Three-index conditions on a few orbitals: uracil (C₄H₄N₂O₂) with C4–O2 at 2 Å, (8e, 8o)

The model geometry is planar Cs, with these bond lengths in Å: C1–O1 1.21; C1–C2 1.45; C1–N2 1.40; C2–C3 1.34; C3–N1 1.36; C4–N1 1.38; C4–O2 1.20; C4–N2 1.37; C2–H1 1.08; C3–H2 1.08; N1–H3 1.01; N2–H4 1.01. Angles: N2–C1–C2 113°, O1–C1–C2 126°, C3–C2–C1 120°, C4–N2–C1 128°, O2–C4–N2 124°, H1–C2–C1 118°, H4–N2–C1 116°, H2–C3–C2 122°, H3–N1–C3 121°. From there C4–O2 is set to 2 Å, the pieces moving rigidly. H is the Coulomb Hamiltonian of 8 electrons in the 8 natural orbitals of a ¹A′ CASSCF/6-31G solution, with 25 inner orbitals (23 a′, 2 a″) kept full. This finite model is defined by its integrals in double precision, and its lower bounds say nothing about the continuum.

Orbitals (Cs labels; main atomic weights):
1 (a″): π(C–O, C–C); O1 2p 35%, C1 2p 28%, C2 2p 21%
2 (a″): π(C2–C3); O1 2p 32%, C2 2p 32%, C3 2p 29%
3 (a″): π(C4–O2); O2 2p 86%, C4 2p 14%
4 (a′): σ(C4–O2); C4 2p 39%, O2 2p 38%
5 (a′): σ*(C4–O2); O2 2p 62%, C4 2p 21%
6 (a″): π*(C–C, C–N, C–O); C4 2p 49%, C2 2p 14%, O2 2p 11%
7 (a″): π*(C–O, C–C, C–N); C3 2p 30%, C1 2p 24%, O1 2p 20%
8 (a″): π*(C–O, C–C, C–N); C1 2p 31%, C2 2p 23%, C3 2p 13%

The determinant Φ with occupations |22220000⟩ lies at −412.0494 hartree. E is H's lowest singlet eigenvalue, in millihartree (mEh) from there, and −E will be called the correlation energy. On which orbitals must T1 and T2′ be imposed to mend the DQG lower bound?

Energy bounds are rounded outwards (lower ones down, upper ones up). The gaps and percentages that follow come from the printed numbers.

⟨H⟩ is linear in the one- and two-electron density matrices (the moments), so its minimum under conditions that every state obeys is a lower bound, here certified in interval arithmetic. The minimizing moments are called the optimum. With annihilators a, occupations n = a†a and their total N, ⟨B†B⟩ ≥ 0 for any linear combination B of monomials aa (D), a†a† (Q) or a†a (G). For aaa (T1) or a†aa (T2), the three-electron terms cancel in ⟨B†B + BB†⟩ ≥ 0. T2′ is ⟨B†B + CC†⟩ ≥ 0, where C is of type a†aa and B adds single annihilators to it. The moments are spin-invariant, and obey the sum rules ⟨X(N − 8)⟩ = ⟨XS_z⟩ = 0 for X = 1 or a†a.

Full CI (924 ¹A′ functions) gives a state Ψ with the leading weights |22220000⟩ 0.815, |22111100⟩ 0.043, |22202000⟩ 0.033, |11220011⟩ 0.018, |20220020⟩ 0.016, |22020200⟩ 0.0099 and occupations 1.942, 1.909, 1.888, 1.855, 0.153, 0.113, 0.091, 0.050. Ψ proves E ≤ −173.975 and is numerically exact, so a lower bound's gap to that is its own slack. DQG gives E ≥ −188.74 in 0.2 s, a gap of 14.765 mEh, or 8.5% of the correlation energy.

Restricted to k orbitals, T1 and T2′ are matrices with one row for each operator, or k(2k² − k + 1) spin-adapted rows. The DQG optimum, with (uncertified) occupations 1.939, 1.903, 1.856, 1.822, 0.190, 0.138, 0.100, 0.052, violates them by over 10⁻⁵ on 4 of the 28 pairs, 36 of the 56 triples and 66 of the 70 quadruples of orbitals. An eigenvalue is the least value of a condition's mean square over B with coefficients of norm 1. Each line below adds the conditions on one of the most violated sets to DQG, or on all sets of a size at once, as separate matrices.
orbitals | rows | lowest eigenvalue | E ≥ | DQG gap closed
{3,5} | 14 | −0.012 | −188.65 | 0.6%
{4,6} | 14 | −0.0089 | −188.69 | 0.3%
{3,4,5} | 48 | −0.017 | −187.52 | 8.3%
{4,5,6} | 48 | −0.015 | −188.49 | 1.7%
{3,5,8} | 48 | −0.014 | −188.61 | 0.9%
{3,4,5,6} | 116 | −0.031 | −185.61 | 21%
{3,4,5,7} | 116 | −0.025 | −187.37 | 9.3%
{1,3,4,5} | 116 | −0.023 | −187.14 | 11%
{3,4,5,8} | 116 | −0.020 | −187.34 | 9.5%
all pairs | 392 | – | −188.55 | 1.3%
all triples | 2688 | – | −186.81 | 13%
all quadruples | 8120 | – | −183.57 | 35%

Now grow the best of those quadruples, 3 [π(C4–O2)], 4 [σ(C4–O2)], 5 [σ*(C4–O2)] and 6 [π*(C–C, C–N, C–O)], by adding each time the orbital that exposes the lowest eigenvalue. The DQG optimum violates T1 on the set. Take B₁ = a₅↓a₄↑a₃↑ and B₂ = a₅↑a₄↑a₃↓ (braces are anticommutators).
rounded mean of | Ψ | DQG
{B₁†, B₁} = n₃↑n₄↑n₅↓ + (1−n₃↑)(1−n₄↑)(1−n₅↓) = 1 − n₃↑ − n₄↑ − n₅↓ + n₃↑n₄↑ + n₃↑n₅↓ + n₄↑n₅↓ | 0.012 | 0.008
{B₂†, B₂} = n₃↓n₄↑n₅↑ + (1−n₃↓)(1−n₄↑)(1−n₅↑) | 0.008 | 0.004
{B₁†, B₂} = [n₄↑ + (1−n₄↑)]a†₃↑a†₅↓a₅↑a₃↓ = a†₃↑a†₅↓a₅↑a₃↓ | 0.009 | 0.014
In the last column the cross term's size exceeds the Cauchy–Schwarz limit √(0.008×0.004) = 0.006. For B = B₁ − B₂, ⟨B†B + BB†⟩ = 0.008 + 0.004 − 2×0.014 = −0.016, against 0.002 in Ψ.
The DQG optimum violates T2′ on the set. Take B₁ = a†₄↓a₄↑a₃↑ and B₂ = a†₆↓a₅↑a₄↑.
rounded mean of | Ψ | DQG
{B₁†, B₁} = n₃↑n₄↑(1−n₄↓) + (1−n₃↑)(1−n₄↑)n₄↓ = n₄↓ + n₃↑n₄↑ − n₃↑n₄↓ − n₄↑n₄↓ | 0.012 | 0.007
{B₂†, B₂} = n₄↑n₅↑(1−n₆↓) + (1−n₄↑)(1−n₅↑)n₆↓ | 0.008 | 0.001
{B₁†, B₂} = −[n₄↑ + (1−n₄↑)]a†₃↑a†₆↓a₅↑a₄↓ = −a†₃↑a†₆↓a₅↑a₄↓ | 0.008 | 0.011
In the last column the cross term's size exceeds the Cauchy–Schwarz limit √(0.007×0.001) = 0.003. For B = B₁ − B₂, ⟨B†B + BB†⟩ = 0.007 + 0.001 − 2×0.011 = −0.014, against 0.004 in Ψ. With 116 rows on {3,4,5,6} (0.3 s), E ≥ −185.61: 21% of the DQG gap is closed.

Adding orbital 1, 2, 7 or 8 would expose an eigenvalue of −0.027, −0.013, −0.029 or −0.012, so 7 [π*(C–O, C–C, C–N)] is next. The previous optimum violates T1 on the enlarged set. Take B₁ = a₇↑a₅↓a₅↑ and B₂ = a₇↑a₄↓a₄↑.
rounded mean of | Ψ | optimum
{B₁†, B₁} = n₅↑n₅↓n₇↑ + (1−n₅↑)(1−n₅↓)(1−n₇↑) = 1 − n₅↑ − n₅↓ − n₇↑ + n₅↑n₅↓ + n₅↑n₇↑ + n₅↓n₇↑ | 0.8589 | 0.8846
{B₂†, B₂} = n₄↑n₄↓n₇↑ + (1−n₄↑)(1−n₄↓)(1−n₇↑) | 0.0802 | 0.0426
{B₁†, B₂} = [n₇↑ + (1−n₇↑)]a†₅↑a†₅↓a₄↓a₄↑ = a†₅↑a†₅↓a₄↓a₄↑ | −0.1854 | −0.2018
In the last column the cross term's size exceeds the Cauchy–Schwarz limit √(0.8846×0.0426) = 0.1941. For B = B₁ + 4B₂, ⟨B†B + BB†⟩ = 0.8846 + 16×0.0426 − 8×0.2018 = −0.0482, against 0.6589 in Ψ.
The previous optimum violates T2′ on the enlarged set. Take B₁ = a†₄↓a₇↑a₅↑ and B₂ = a†₅↓a₇↑a₄↑.
rounded mean of | Ψ | optimum
{B₁†, B₁} = (1−n₄↓)n₅↑n₇↑ + n₄↓(1−n₅↑)(1−n₇↑) = n₄↓ − n₄↓n₅↑ − n₄↓n₇↑ + n₅↑n₇↑ | 0.8607 | 0.8882
{B₂†, B₂} = n₄↑(1−n₅↓)n₇↑ + (1−n₄↑)n₅↓(1−n₇↑) | 0.0820 | 0.0435
{B₁†, B₂} = −[n₇↑ + (1−n₇↑)]a†₅↑a†₅↓a₄↓a₄↑ = −a†₅↑a†₅↓a₄↓a₄↑ | 0.1854 | 0.2018
In the last column the cross term's size exceeds the Cauchy–Schwarz limit √(0.8882×0.0435) = 0.1966. For B = B₁ − 4B₂, ⟨B†B + BB†⟩ = 0.8882 + 16×0.0435 − 8×0.2018 = −0.0302, against 0.6895 in Ψ. With 230 rows on {3,4,5,6,7} (0.3 s), E ≥ −184.59: 28% of the DQG gap is closed.

Adding orbital 1, 2 or 8 would expose an eigenvalue of −0.027, −0.0072 or −0.020, so 1 [π(C–O, C–C)] is next. The previous optimum violates T1 on the enlarged set. For B = a₇↑a₅↑a₁↑, {B†, B} = n₁↑n₅↑n₇↑ + (1−n₁↑)(1−n₅↑)(1−n₇↑) = 1 − n₁↑ − n₅↑ − n₇↑ + n₁↑n₅↑ + n₁↑n₇↑ + n₅↑n₇↑ has the mean 0.015 in Ψ, but −0.003 in that optimum.
The previous optimum violates T2′ on the enlarged set. Take B₁ = a†₄↓a₆↑a₁↑ and B₂ = a†₄↓a₇↑a₁↑.
rounded mean of | Ψ | optimum
{B₁†, B₁} = n₁↑(1−n₄↓)n₆↑ + (1−n₁↑)n₄↓(1−n₆↑) = n₄↓ − n₁↑n₄↓ + n₁↑n₆↑ − n₄↓n₆↑ | 0.0464 | 0.0261
{B₂†, B₂} = n₁↑(1−n₄↓)n₇↑ + (1−n₁↑)n₄↓(1−n₇↑) | 0.0156 | 0.0003
{B₁†, B₂} = [n₁↑(1−n₄↓) − (1−n₁↑)n₄↓]a†₆↑a₇↑ = (n₁↑ − n₄↓)a†₆↑a₇↑ | 0.0087 | 0.0092
In the last column the cross term's size exceeds the Cauchy–Schwarz limit √(0.0261×0.0003) = 0.0028. For B = B₁ − 2B₂, ⟨B†B + BB†⟩ = 0.0261 + 4×0.0003 − 4×0.0092 = −0.0095, against 0.0740 in Ψ. With 402 rows on {1,3,4,5,6,7} (0.6 s), E ≥ −183.74: 34% of the DQG gap is closed.

Adding orbital 2 or 8 would expose an eigenvalue of −0.023 or −0.020, so 2 [π(C2–C3)] is next. With 644 rows on {1,2,3,4,5,6,7} (1.5 s), E ≥ −181.36: 50% of the DQG gap is closed.

Orbital 8 [π*(C–O, C–C, C–N)] comes last. With 968 rows on {1,2,3,4,5,6,7,8} (4.9 s), E ≥ −175.728: 88% of the DQG gap is closed, and 1.753 mEh (1.0% of the correlation energy) is left.

Leaving one orbital out loses part of the full gain, from DQG to T1 and T2′ on all orbitals:
orbital | occupation in Ψ | E ≥ | share of the full gain lost
1 [π(C–O, C–C)] | 1.942 | −179.63 | 30%
2 [π(C2–C3)] | 1.909 | −178.83 | 24%
3 [π(C4–O2)] | 1.888 | −184.24 | 65%
4 [σ(C4–O2)] | 1.855 | −183.49 | 60%
5 [σ*(C4–O2)] | 0.153 | −183.58 | 60%
6 [π*(C–C, C–N, C–O)] | 0.113 | −184.58 | 68%
7 [π*(C–O, C–C, C–N)] | 0.091 | −181.92 | 48%
8 [π*(C–O, C–C, C–N)] | 0.050 | −181.36 | 43%

So 7 of the 8 orbitals, with 67% of the rows, bring 57% of what all 8 gain.